Barta bounds for the 3dπ level of an electron and the charges 3 and −2 at R = 5

An electron in ℝ³ has H = −½Δ − 3/r_A + 2/r_B in atomic units, with A and B fixed 5 apart. With ξ = (r_A+r_B)/5 and η = (r_B−r_A)/5, 3dπ is ρe^(iφ)f(ξ)g(η), in cylindrical ρ and φ, where f has no node and g has one node. We enclose its energy E without any integral.

Bounds are rounded outwards (lower ones down, upper ones up). Gaps come from the printed bounds.

For E = −(2/25)p², 2r_Ar_B(H−E) acts on fg as the sum of
X = −(ξ²−1)∂² − 4ξ∂ + p²(ξ²−1) − 5ξ and Y = −(1−η²)∂² + 4η∂ + p²(1−η²) − 25η.
X's lowest eigenvalue α and Y's second β grow with p and cancel at 3dπ, so α + β ≥ 0 at some p proves E ≥ −(2/25)p². Barta's inequality, applied between the nodes, keeps them within the ranges of Xf/f and Yg/g for trial functions with the right numbers of nodes. These ratios have poles unless Xf and Yg vanish at the nodes.

From below, take p = 1.225, t = (ξ−1)/(ξ+1) in [0,1), and f = (ξ+1)^(0.0409) e^(−1.225ξ)h(t). Then Xf/f has the term (2.45×2.0409 − 5)ξ ≥ 0.000205, and the rest is −0.1820 − 0.0426t − [t(1−t)²h″ + (2 − 6.8182t − 0.0818t²)h′]/h. Put h = exp(∫v dt) with v = 0.0062. That makes the rest
−0.1944 − 0.0003t + 0.0006t² − (4×10⁻⁵)t³,
whose turning and end values are −0.1944 at t = 0, −0.1945 at 0.30 and −0.1942 at 1. Adding the ξ term's 0.000205, α ≥ −0.195.
Put g = (η−0.7154)exp(∫v dη) with v = ℓ + (η−0.7154)(−0.7421 + 0.3823η − 0.1369η²), where ℓ ≈ 2.9307 has the least degree that makes Yg vanish at 0.7154. Then Yg/g = 1.5006 − 25η − 1.5006η² − (1−η²)(10.9674 − 6.0708η + 3.9456η² − 1.9233η³ + 0.5087η⁴ − 0.1315η⁵ + 0.0187η⁶) + 4η(3.4616 − 1.0156η + 0.4802η² − 0.1369η³) − (−9.6775 − 5.0969η + 1.2104η² − 0.7646η³ + 0.2738η⁴), the last bracket coming from differentiating the factor (η−0.7154). That is
0.2107 + 0.0143η + 0.2484η² − 1.4620η³ + 2.6155η⁴ − 1.7918η⁵ + 0.4900η⁶ − 0.1315η⁷ + 0.0187η⁸,
whose turning and end values are 6.9543 at η = −1, 0.2106 at −0.02, 0.2156 at 0.23, 0.2113 at 0.53, 0.2228 at 0.88 and 0.2124 at 1. So β ≥ 0.210, α + β ≥ 0.015, and E ≥ −(2/25)(1.225)² ≥ −0.12005. Here and below, coefficients are shown rounded, but each step and value uses the exact ones.

From above, take p = 1.21, and f = (ξ+1)^(0.066) e^(−1.21ξ)h(t). Then Xf/f has the term (2.42×2.066 − 5)ξ ≤ −0.00028, and the rest is −0.2917 − 0.0704t − [t(1−t)²h″ + (2 − 6.708t − 0.132t²)h′]/h. Put h = exp(∫v dt) with v = 0.01. That makes the rest
−0.3117 − 0.0034t + 0.0015t² − 0.0001t³,
which runs from −0.3117 at t = 0 to −0.3137 at 1. Adding the ξ term's −0.00028, α ≤ −0.312.
Put g = (η−0.716)exp(∫v dη) with v = ℓ + (η−0.716)(−0.874 + 0.82η − 0.533η²), where ℓ ≈ 2.9384 has the least degree that makes Yg vanish at 0.716. Then Yg/g = 1.4641 − 25η − 1.4641η² − (1−η²)(11.2421 − 8.0121η + 9.1015η² − 7.3108η³ + 3.0015η⁴ − 1.2809η⁵ + 0.2841η⁶) + 4η(3.5642 − 1.4611η + 1.2016η² − 0.533η³) − (−9.9558 − 4.2368η + 0.682η² − 1.64η³ + 1.066η⁴)
= 0.1777 + 1.5055η − 5.8499η² + 5.7453η³ + 2.9020η⁴ − 6.0299η⁵ + 2.7174η⁶ − 1.2809η⁷ + 0.2841η⁸,
whose turning and end values are 0.2914 at η = −1, −3.6339 at −0.75, 0.2947 at 0.18, 0.2115 at 0.53, 0.2901 at 0.85 and 0.1712 at 1. So β ≤ 0.295, α + β ≤ −0.017, and E ≤ −(2/25)(1.21)² ≤ −0.1171.

At p = 1.225, α's floor −0.195 becomes −0.225 without the coefficient 0.0062. At p = 1.225, β's floor 0.210 becomes −4.16 with the node 0.7154 at 0.6654, −5.95 with the node 0.7154 at 0.7654, −1.11 without the coefficient −0.7421, −0.23 without the coefficient 0.3823 and 0.11 without the coefficient −0.1369. Without (ξ+1)^(0.0409), Xf/f would fall like −0.1ξ and give no bound.

Tuning p, the nodes and the polynomials in the two exponents, of the listed degrees in t and η, gives these bounds on E. It starts from a fit to the finite-difference results below. The slack is how far the floors lie under α and β at the true p.
degrees | lower | upper | gap/(−E) | slack under α, β | time
0, 1 | −0.143 | −0.015 | 107% | 0.03, 1 | 40 ms
0, 2 | −0.124 | −0.075 | 41% | 0.03, 0.2 | 50 ms
1, 3 | −0.1203 | −0.1109 | 7.9% | 1×10⁻⁵, 0.04 | 0.1 s
1, 4 | −0.1197 | −0.1175 | 1.8% | 1×10⁻⁵, 0.01 | 70 ms
2, 5 | −0.11955 | −0.11889 | 0.55% | <10⁻⁶, 0.003 | 0.1 s
3, 7 | −0.119492 | −0.119434 | 0.049% | <10⁻⁶, 0.0003 | 0.2 s
4, 9 | −0.1194855 | −0.1194783 | 0.0060% | <10⁻⁶, 7×10⁻⁵ | 0.2 s

Finite differences, uncertified, give E ≈ −0.119484 and α = −β ≈ −0.2168, with g vanishing at η ≈ 0.715.